Particular solutions in a notched hexagon

The vertices are A(3, 0), B(6, 3), C(3, 5), D(0, 3), E(0, 1) and F(1, 2), anticlockwise. Enclose the lowest eigenvalues of the continuum −∇² with hard walls.

Bounds are rounded outwards (lower ones down, upper ones up), and the relative error ε is rounded up.

In polar coordinates about a corner, with θ = 0 on the next side and continuous across the polygon, write [ν] = J_ν(1.15r) sin νθ. If ν is a multiple of 180°/angle, this vanishes on both adjacent sides. The sum u of the terms below solves −∇²u = 1.15²u exactly, and is fitted to be small on the walls. Every fit starts from an accurate finite-element estimate of the level.

corner | angle | terms | r, θ at (3, 2.5) | value there
A | 90° | −2.18[2] − 0.52[4] | 2.500, 45.0° | −1.0510
B | 78.69° | −0.13[2.287] + 0.6[4.575] | 3.041, 43.2° | −0.0821
C | 112.62° | 2.23[1.598] − 0.96[3.197] | 2.500, 56.3° | 1.1209
D | 123.69° | 0.38[1.455] + 1.42[2.911] − 1.41[4.366] | 3.041, 80.5° | −0.3173
E | 45° | 0.84[4] | 3.354, −18.4° | −0.2093
F | 270° | 0.54[2/3] + 1.02[4/3] + 1.82[2] − 0.49[8/3] − 1.33[10/3] − 3.11[4] | 2.062, 59.0° | 1.5360

side | u at its midpoint, corner by corner | proved bound on its size along the side
AB | 0.5522 + 0.1304 − 0.1434 − 0.5317 = 0.0075 | 0.011
BC | −0.3252 − 0.9320 − 0.1946 + 1.4562 = 0.0044 | 0.011
CD | 0.0727 + 0.2046 + 0.2093 − 0.4798 = 0.0068 | 0.011
DE | 0.1614 − 0.0137 − 0.2914 + 0.1420 = −0.0017 | 0.013
EF | 0.4076 − 0.1151 − 0.4866 + 0.1927 = −0.0014 | 0.0096
FA | −0.2126 − 0.3702 + 0.5859 = 0.0031 | 0.0084

On the disc of radius 1.75 about (3, 2.5), the angular mean of u is 0.997 J₀(1.15r), whose square integrates to 0.997²π×1.75²(J₀² + J₁²), with J₀ = 0.217 and J₁ = 0.576 at the rim. So ‖u‖ ≥ 1.90. Then ε = (wall maximum)√area/‖u‖ ≤ 0.013√16/1.90 ≤ 0.028, and Moler–Payne puts a level between 1.15²/(1 ± ε), in [1.286, 1.361]. It is λ₁, since finite elements prove λ₂ ≥ 3.04. Longer sums, with the wavenumber refitted, give:

terms | relative error ε | lower | upper | time
24 | 0.0043 | 1.320 | 1.333 | 0.2 s
32 | 0.00014 | 1.32648 | 1.32687 | 0.2 s
40 | 5.1×10⁻⁵ | 1.32660 | 1.32675 | 0.3 s
48 | 7.0×10⁻⁶ | 1.326665 | 1.326685 | 0.4 s

With one corner left out and all 40 terms placed at the others, ε is 0.24 without F (ν = 2/3), 0.0064 without C (ν = 1.598), 0.0036 without D (ν = 1.455), 0.00038 without B (ν = 2.287), 4.5×10⁻⁵ without E (ν = 4) and 3.4×10⁻⁵ without A (ν = 2).

Higher levels are enclosed in the same way, and numbered by finite-element bounds on their neighbours.

level | the one before ≤ | the next ≥ | ε, 48 terms | enclosure
2 | 1.33 | 3.45 | 2.8×10⁻⁵ | 3.08420 to 3.08438
3 | 3.09 | 4.88 | 4.8×10⁻⁶ | 3.493182 to 3.493217
4 | 3.50 | 6.47 | 0.00017 | 4.9811 to 4.9829